A ring of 20 squares around 1/3 of a flux quantum

· A · B · ·
C D E F G H
I ○ ○ ○ J K
L M ○ N O ·
P Q R S T ·

A flux f = 1/3 threads the hole ○, and the lettered unit squares are field-free, with Neumann walls. Bound the lowest eigenvalue λ₁ of the continuum magnetic Laplacian.

Bounds, including those on the difference between two levels, are rounded outwards (lower ones down, upper ones up). Gaps and that difference come from the printed bounds.

For an upper bound, let ψ have constant modulus, and let its phase change only across the strips from the hole to the outside: E, I and R of length 1; AD, BF, JK, LM, MQ, NO and NS of length 2. They cross at right angles in M and N, and add like resistors, to Σ1/length = 13/2, so λ₁ ≤ (2π/3)²/(20×13/2) ≤ 0.0338.

From below, split ψ into its means on the squares and a remainder, which costs at least π². That gives 1/λ₁ ≤ 1/a + 1/π², where a is the lowest level of the squares' graph Laplacian, with the phase 2π/3 on QR. Less 0.0184, that matrix has these Gaussian pivots:

square | neighbours | diagonal | pivot
A | D | 0.9816 | 0.982
B | F | 0.9816 | 0.982
C | D I | 1.9816 | 1.982
D | A C E | 2.9816 | 1.458
E | D F | 1.9816 | 1.296
F | B E G | 2.9816 | 1.191
G | F H J | 2.9816 | 2.142
H | G K | 1.9816 | 1.515
I | C L | 1.9816 | 1.119
J | G K O | 2.9816 | 2.354
K | H J | 1.9816 | 0.581
L | I M P | 2.9816 | 2.053
M | L Q | 1.9816 | 1.494
N | O S | 1.9816 | 1.982
O | J N T | 2.9816 | 1.493
P | L Q | 1.9816 | 1.327
Q | M P R | 2.9816 | 0.976
R | Q S | 1.9816 | 0.957
S | N R T | 2.9816 | 1.316
T | O S | 1.9816 | 0.00057

All 20 are positive, so a > 0.0184 and λ₁ ≥ 0.0183. On Crouzeix–Raviart triangles of diameter h:

h | edges | Liu's bound | linear Ritz | gap/Ritz | time
1 | 137 | 0.0201 | 0.0257 | 22% | 20 ms
1/2 | 514 | 0.0214 | 0.0238 | 10% | 50 ms
1/4 | 1988 | 0.02209 | 0.02299 | 3.9% | 90 ms
1/8 | 7816 | 0.02235 | 0.02271 | 1.6% | 0.4 s

Given Liu's bound on a higher level, Lehmann–Goerisch with quartic elements encloses two.

f | graph bound | given | λ₁ | λ₂ | strips' bound
1/10 | 0.00166 | λ₃ ≥ 0.237 | 0.002050 to 0.002051 | 0.1577 to 0.1578 | π²/3250 ≤ 0.00304
1/5 | 0.00668 | λ₃ ≥ 0.274 | 0.008180 to 0.008181 | 0.1276 to 0.1277 | 2π²/1625 ≤ 0.0122
3/10 | 0.0148 | λ₃ ≥ 0.314 | 0.01830 to 0.01831 | 0.09932 to 0.09933 | 9π²/3250 ≤ 0.0274
1/3 | 0.0183 | λ₃ ≥ 0.327 | 0.02252 to 0.02253 | 0.09056 to 0.09058 | 2π²/585 ≤ 0.0338
2/5 | 0.0261 | λ₃ ≥ 0.352 | 0.03209 to 0.03210 | 0.07435 to 0.07437 | 8π²/1625 ≤ 0.0486
9/20 | 0.0324 | λ₃ ≥ 0.368 | 0.03981 to 0.03982 | 0.06382 to 0.06384 | 81π²/13000 ≤ 0.0615
1/2 | 0.0367 | λ₃ ≥ 0.375 | 0.04478 to 0.04479 | 0.05791 to 0.05792 | π²/130 ≤ 0.0760

At f = 1/2 they avoid crossing by 0.0131 to 0.0132, and the lower quartic state has these probabilities, in percent and uncertified:

  · 1.2   · 6.2   ·   ·
0.2 1.1 3.2 5.9 8.1 9.2
0.2   ○   ○   ○ 8.8 9.3
1.2 2.0   ○ 8.3 8.8   ·
2.1 3.0 5.1 7.5 8.6   ·